He₄⁷⁺ as a T: a lower bound from the local energy, built term by term

An electron moves around these fixed nuclei, with positions (x, y, z) in bohr:
  1: charge 2 at (−0.175, 0, 0)
  2: charge 2 at (0.525, 0, 0)
  3: charge 2 at (−0.175, 0.7, 0)
  4: charge 2 at (−0.175, −0.7, 0)
E is the ground-state energy. In atomic units, without the constant repulsion between the nuclei, H = −∇²/2 + V, where V is the sum over the nuclei of −(charge)/(distance from the nucleus). Write Δ for ∇².
A variational calculation with many Gaussians gives E ≈ −10.39 (computed). The task is to prove a lower bound without a basis set.

Terms that are alike share a coefficient, and are written as sums:
  Σ_A is over nucleus 1
  Σ_B is over nucleus 2
  Σ_C is over nuclei 3 and 4
  Σ_K is over the pair (1, 2), 0.70 apart
  Σ_L is over the pairs (1, 3) and (1, 4), 0.70 apart
  Σ_M is over the pairs (2, 3) and (2, 4), 0.99 apart
  Σ_T is over the triples (1, 2, 3) and (1, 2, 4)
Inside a sum, a, b and d are the electron's distances from the first, second and third nucleus. So |∇a| = 1 and Δa = 2/a, and c = ∇a·∇b is the cosine of the angle between the directions to the two nuclei. Also r² = x² + y² + z².

The local energy of φ = exp(−S) is
  W = Hφ/φ = V + ΔS/2 − |∇S|²/2.
For any state ψ, integration by parts gives ⟨ψ|H − W|ψ⟩ = ∫|∇ψ − ψ∇φ/φ|²/2 ≥ 0, so E ≥ inf W (Barta's inequality). Here S must be finite inside the region. It may have cusps, but no kink across a surface, which would add a delta function to W. W is concave in the coefficients of S, so optimizing them is a convex problem with one constraint for each configuration, and only a few constraints are active. Adding a multiple of f to S changes W at the rate Δf/2 − ∇S·∇f. It can raise the best bound by at most its coefficient times the sum of these rates, weighted by the active constraints' Lagrange multipliers. Limits are for ε → 0⁺. Where W diverges, the constraint is that its leading coefficient is not negative, and the rates are those of that coefficient. The rates use the printed coefficients. Multipliers and optimized values are only computed. The multipliers add up to 1, apart from those where W diverges, and negligible ones are left out. “Proved” means that W ≥ the bound was verified for all configurations by interval arithmetic on boxes, with 1/r as a coordinate far away, and with each pole bounded through its coefficient. Proved bounds are rounded down, and the gaps and their percentages come from the bounds and E as printed.

Start with S = α Σ_A(a) + β Σ_B(a) + γ Σ_C(a), a product of orbitals on all the nuclei. W's poles at the nuclei must not be negative, so α ≥ 2, β ≥ 2 and γ ≥ 2. But far away all the ∇a are parallel, so |∇S|² tends to at least 64, and the best bound is only −32. S needs each cusp only near its own nucleus.

Each new term comes from a scan of simple ones, with additive constants sized from the variational calculation. Every candidate in turn is added, with all the coefficients roughly optimized, and one is picked by how close its bound comes to the computed E, with a penalty for a long formula. The other candidates shown are sampled afterwards, favouring those that gain, but leaving out any that beat it or nearly tie. Pairs of the candidates shown are tried too, though some may be skipped. A pair is kept only if it looks clearly better than those tried that include the term picked and have no tiny coefficient. The search also tries dropping a term that it added earlier, or changing any additive constant in it. These tries are reported only when they are adopted.

Round 1. About 230 candidates are tried for a term δf, including these:
  f = Σ_L(ln(0.5 + ab)), Δf = Σ_L(2a/(b(0.5 + ab)) + 2b/(a(0.5 + ab)) + 2c/(0.5 + ab) − a²/(0.5 + ab)² − b²/(0.5 + ab)² − 2abc/(0.5 + ab)²).
  f = Σ_K(ln(0.5 + (a − b)²)), Δf = Σ_K(4(a − b)/(a(0.5 + (a − b)²)) − 4(a − b)/(b(0.5 + (a − b)²)) + 4(1 − c)/(0.5 + (a − b)²) + 8(a − b)²(c − 1)/(0.5 + (a − b)²)²).
  f = Σ_M(1/(a + b)), Δf = Σ_M(−2/(a(a + b)²) − 2/(b(a + b)²) + 4(1 + c)/(a + b)³).
  f = x/(0.2 + r²)², Δf = 24r²x/(0.2 + r²)⁴ − 20x/(0.2 + r²)³.
  f = ln(2 Σ_A(exp(−2.5a)) + Σ_B(exp(−2.5a)) + Σ_C(exp(−2.5a))).
With all the coefficients optimized again:
  f | best δ | bound
  Σ_L(ln(0.5 + ab)) | 1.7 | −14.46
  Σ_K(ln(0.5 + (a − b)²)) | −0.96 | −17.60
  Σ_M(1/(a + b)) | −0.54 | −26.73
  x/(0.2 + r²)² | no gain (meaning under about 1% of what is left to gain)
  ln(2 Σ_A(exp(−2.5a)) + Σ_B(exp(−2.5a)) + Σ_C(exp(−2.5a))) | −0.96 | −10.64
Keep ln(2 Σ_A(exp(−2.5a)) + Σ_B(exp(−2.5a)) + Σ_C(exp(−2.5a))), so that S = α Σ_A(a) + β Σ_B(a) + γ Σ_C(a) + δ ln(2 Σ_A(exp(−2.5a)) + Σ_B(exp(−2.5a)) + Σ_C(exp(−2.5a))).
With δ = −0.96, γ = 0.45, β = 0.486 and α = 0.15, E ≥ −10.66 is proved, which leaves a gap of 0.27 to the computed E.
At the optimum, the active constraints are:
  (1) (0.27, 0, 0.3), 0.39 from nucleus 2: multiplier 0.581
  (2) (−0.42, 0, 0), 0.25 from nucleus 1: multiplier 0.3
  (3) (−0.29, 0.84, 0), 0.18 from nucleus 3: multiplier 0.11
  (4) (0.69, 0, 0), 0.17 from nucleus 2: multiplier 0.009

Round 2. About 200 candidates are tried for a term ηf, including these:
  f = Σ_A(ln(2 + a)), Δf = Σ_A(2/(a(2 + a)) − 1/(2 + a)²).
  f = Σ_K(ln(a + b)), Δf = Σ_K(2/(a(a + b)) + 2/(b(a + b)) − 2(1 + c)/(a + b)²).
  f = Σ_M((a − b)²/(a + b)²), Δf = Σ_M(4(a − b)/(a(a + b)²) − 4(a − b)/(b(a + b)²) + 4(1 − c)/(a + b)² − 4(a − b)²/(a(a + b)³) − 4(a − b)²/(b(a + b)³) + 12(1 + c)(a − b)²/(a + b)⁴).
  f = Σ_M(b/(2 + a)), Δf = Σ_M(2/(b(2 + a)) − 2b/(a(2 + a)²) − 2c/(2 + a)² + 2b/(2 + a)³).
  f = Σ_C(√(0.5 + a²)), Δf = Σ_C(3/√(0.5 + a²) − a²/((0.5 + a²)√(0.5 + a²))).
With all the coefficients optimized again:
  f | rates at (1), (2), (3), (4) | weighted sum | best η | bound
  Σ_A(ln(2 + a)) | −0.12, 0.38, −0.88, −0.94 | −0.061 | −1.8 | −10.590
  Σ_K(ln(a + b)) | 0.46, −2.1, −3.0, −2.0 | −0.71 | −0.036 | −10.630
  Σ_M((a − b)²/(a + b)²) | 1.1, 0.42, −0.48, −3.1 | 0.68 | no gain
  Σ_M(b/(2 + a)) | −0.36, 0.56, 0.052, −3.1 | −0.063 | −0.72 | −10.628
  Σ_C(√(0.5 + a²)) | 0.25, 0.98, −1.4, −3.1 | 0.26 | 0.27 | −10.601
Keep Σ_A(ln(2 + a)), so that S = α Σ_A(a) + β Σ_B(a) + γ Σ_C(a) + δ ln(2 Σ_A(exp(−2.5a)) + Σ_B(exp(−2.5a)) + Σ_C(exp(−2.5a))) + η Σ_A(ln(2 + a)).
With η = −1.8, δ = −1.01, γ = 0.36, β = 0.45 and α = 0.898, E ≥ −10.6 is proved, which leaves a gap of 0.21.
At the optimum, the active constraints are:
  (1) (0.26, 0, 0.315), 0.41 from nucleus 2: multiplier 0.591
  (2) (−0.37, 0.35, 0), 0.40 from nuclei 1 and 3: multiplier 0.26
  (3) (−0.29, 0.89, 0), 0.22 from nucleus 3: multiplier 0.14
  (4) (0, 1/ε, 0), far away: multiplier 0.009
  (5) (ε − 0.175, 0, 0), on nucleus 1: εW → α − 1.98δ + 0.5η − 2 (to three digits), multiplier 0.37

Round 3. About 190 candidates are tried for a term ζf, including these:
  f = ln(0.7 Σ_A(exp(−2.5a)) + Σ_B(exp(−2.5a)) + Σ_C(exp(−2.5a))).
  f = Σ_L(a/(2 + b)), Δf = Σ_L(2/(a(2 + b)) − 2a/(b(2 + b)²) − 2c/(2 + b)² + 2a/(2 + b)³).
  f = Σ_B(ln(0.5 + a²)), Δf = Σ_B(6/(0.5 + a²) − 4a²/(0.5 + a²)²).
  f = ln(0.5 Σ_A(exp(−2.5a)) + Σ_B(exp(−2.5a)) + Σ_C(exp(−2.5a))).
  f = Σ_L(ln(a² + b²)), Δf = Σ_L(12/(a² + b²) − 4a²/(a² + b²)² − 4b²/(a² + b²)² − 8abc/(a² + b²)²).
With all the coefficients optimized again:
  f | rates at (1), (2), (3), (4), (5) | weighted sum | best ζ | bound
  ln(0.7 Σ_A(exp(−2.5a)) + Σ_B(exp(−2.5a)) + Σ_C(exp(−2.5a))) | 0.62, −0.59, 0.092, 11, −1.4 | −0.19 | −0.12 | −10.575
  Σ_L(a/(2 + b)) | −0.212, 0.248, −1.95, 0, 0.741 | −0.060 | −0.062 | −10.587
  Σ_B(ln(0.5 + a²)) | 2.4, −1.9, −3.8, 0, 0 | 0.39 | 0.096 | −10.559
  ln(0.5 Σ_A(exp(−2.5a)) + Σ_B(exp(−2.5a)) + Σ_C(exp(−2.5a))) | 0.49, −0.80, −0.12, 11, −1.2 | −0.28 | −0.083 | −10.574
  Σ_L(ln(a² + b²)) | −2.8, 9.3, −11, 0, 0 | −0.78 | no gain
Keep Σ_B(ln(0.5 + a²)), so that S = α Σ_A(a) + β Σ_B(a) + γ Σ_C(a) + δ ln(2 Σ_A(exp(−2.5a)) + Σ_B(exp(−2.5a)) + Σ_C(exp(−2.5a))) + η Σ_A(ln(2 + a)) + ζ Σ_B(ln(0.5 + a²)).
With ζ = 0.1, η = −2.1, δ = −1.035, γ = 0.358, β = 0.294 and α = 0.999, E ≥ −10.564 is proved, which leaves a gap of 0.17.
At the optimum, the active constraints are:
  (1) (0.25, 0, 0.35), 0.45 from nucleus 2: multiplier 0.55
  (2) (−0.38, 0.35, 0), 0.41 from nuclei 1 and 3: multiplier 0.35
  (3) (−0.28, 0.94, 0), 0.26 from nucleus 3: multiplier 0.09
  (4) (0, 1/ε, 0), far away: multiplier 0.01
  (5) (ε − 0.175, 0, 0), on nucleus 1: εW → α − 1.98δ + 0.5η − 2 (to three digits), multiplier 0.36
  (6) (0.525 + ε, 0, 0), on nucleus 2: εW → β − 1.65δ − 2 (to three digits), multiplier 0.23

Round 4. About 180 candidates are tried for a term κf, including these:
  f = ln(Σ_A(exp(−4a)) + 0.5 Σ_B(exp(−4a)) + Σ_C(exp(−4a))).
  f = ln(Σ_A(exp(−4a)) + 1.5 Σ_B(exp(−4a)) + Σ_C(exp(−4a))).
  f = Σ_L(b/(0.2 + a)), Δf = Σ_L(2/(b(0.2 + a)) − 2b/(a(0.2 + a)²) − 2c/(0.2 + a)² + 2b/(0.2 + a)³).
  f = Σ_C(ln(0.2 + a)), Δf = Σ_C(2/(a(0.2 + a)) − 1/(0.2 + a)²).
  f = Σ_K(ln(0.2 + (a − b)²)), Δf = Σ_K(4(a − b)/(a(0.2 + (a − b)²)) − 4(a − b)/(b(0.2 + (a − b)²)) + 4(1 − c)/(0.2 + (a − b)²) + 8(a − b)²(c − 1)/(0.2 + (a − b)²)²).
  f = ln(Σ_A(exp(−4a)) + Σ_B(exp(−4a)) + 0.7 Σ_C(exp(−4a))).
One more from the sample is left out, because its weighted sum of rates is unreliable.
With all the coefficients optimized again:
  f | rates at (1), (2), (3), (4), (5), (6) | weighted sum | best κ | bound
  ln(Σ_A(exp(−4a)) + 0.5 Σ_B(exp(−4a)) + Σ_C(exp(−4a))) | 4.0, 0.77, 1.2, 18, −3.5, −3.3 | 0.74 | 0.061 | −10.535
  ln(Σ_A(exp(−4a)) + 1.5 Σ_B(exp(−4a)) + Σ_C(exp(−4a))) | 2.30, 1.08, 1.43, 18.4, −3.30, −3.75 | −0.095 | no gain
  Σ_L(b/(0.2 + a)) | 2.6, 6.7, 0.94, 0, −35, 0 | −8.7 | −0.0015 | −10.552
  Σ_C(ln(0.2 + a)) | −1.3, 1.9, −4.4, 0, 0, 0 | −0.45 | −0.021 | −10.553
  Σ_K(ln(0.2 + (a − b)²)) | 6.9, −4.0, 0.26, 0, −2.0, −2.0 | 1.2 | no gain
  ln(Σ_A(exp(−4a)) + Σ_B(exp(−4a)) + 0.7 Σ_C(exp(−4a))) | 2.9, 1.3, 1.7, 18, −3.5, −3.7 | 0.27 | 0.031 | −10.555
Keep ln(Σ_A(exp(−4a)) + 0.5 Σ_B(exp(−4a)) + Σ_C(exp(−4a))), so that S = α Σ_A(a) + β Σ_B(a) + γ Σ_C(a) + δ ln(2 Σ_A(exp(−2.5a)) + Σ_B(exp(−2.5a)) + Σ_C(exp(−2.5a))) + η Σ_A(ln(2 + a)) + ζ Σ_B(ln(0.5 + a²)) + κ ln(Σ_A(exp(−4a)) + 0.5 Σ_B(exp(−4a)) + Σ_C(exp(−4a))).
With κ = 0.06, ζ = 0.09, η = −2, δ = −1.17, γ = 0.36, β = 0.277 and α = 0.89, E ≥ −10.539 is proved, which leaves a gap of 0.15.

Round 5. About 180 candidates are tried for a term νf, including these:
  f = x/(0.5 + r²)², Δf = 24r²x/(0.5 + r²)⁴ − 20x/(0.5 + r²)³.
  f = ln(Σ_A(exp(−2.5a)) + 1.5 Σ_B(exp(−2.5a)) + Σ_C(exp(−2.5a))).
  f = ln(0.5 Σ_A(exp(−2a)) + Σ_B(exp(−2a)) + Σ_C(exp(−2a))).
  f = Σ_L(a/(0.2 + b)), Δf = Σ_L(2/(a(0.2 + b)) − 2a/(b(0.2 + b)²) − 2c/(0.2 + b)² + 2a/(0.2 + b)³).
  f = Σ_T(ln(a + b + d)).
  f = Σ_K(1/(a² + b²)), Δf = Σ_K(−12/(a² + b²)² + 8a²/(a² + b²)³ + 8b²/(a² + b²)³ + 16abc/(a² + b²)³).
With all the coefficients optimized again:
  f | best ν | bound
  x/(0.5 + r²)² | −0.015 | −10.521
  ln(Σ_A(exp(−2.5a)) + 1.5 Σ_B(exp(−2.5a)) + Σ_C(exp(−2.5a))) | −0.089 | −10.510
  ln(0.5 Σ_A(exp(−2a)) + Σ_B(exp(−2a)) + Σ_C(exp(−2a))) | −0.15 | −10.500
  Σ_L(a/(0.2 + b)) | 0.0088 | −10.531
  Σ_T(ln(a + b + d)) | −0.0057 | −10.532
  Σ_K(1/(a² + b²)) | no gain
Keep ln(0.5 Σ_A(exp(−2a)) + Σ_B(exp(−2a)) + Σ_C(exp(−2a))), so that S = α Σ_A(a) + β Σ_B(a) + γ Σ_C(a) + δ ln(2 Σ_A(exp(−2.5a)) + Σ_B(exp(−2.5a)) + Σ_C(exp(−2.5a))) + η Σ_A(ln(2 + a)) + ζ Σ_B(ln(0.5 + a²)) + κ ln(Σ_A(exp(−4a)) + 0.5 Σ_B(exp(−4a)) + Σ_C(exp(−4a))) + ν ln(0.5 Σ_A(exp(−2a)) + Σ_B(exp(−2a)) + Σ_C(exp(−2a))).
With ν = −0.15, κ = 0.09, ζ = 0.08, η = −2.1, δ = −1.121, γ = 0.283, β = 0.2453 and α = 1.02, E ≥ −10.505 is proved, which leaves a gap of 0.12.

In all, S = 1.02 Σ_A(a) + 0.2453 Σ_B(a) + 0.283 Σ_C(a) − 1.121 ln(2 Σ_A(exp(−2.5a)) + Σ_B(exp(−2.5a)) + Σ_C(exp(−2.5a))) − 2.1 Σ_A(ln(2 + a)) + 0.08 Σ_B(ln(0.5 + a²)) + 0.09 ln(Σ_A(exp(−4a)) + 0.5 Σ_B(exp(−4a)) + Σ_C(exp(−4a))) − 0.15 ln(0.5 Σ_A(exp(−2a)) + Σ_B(exp(−2a)) + Σ_C(exp(−2a)))
gives E ≥ −10.505. The gap is 1.1% of the binding energy, −E.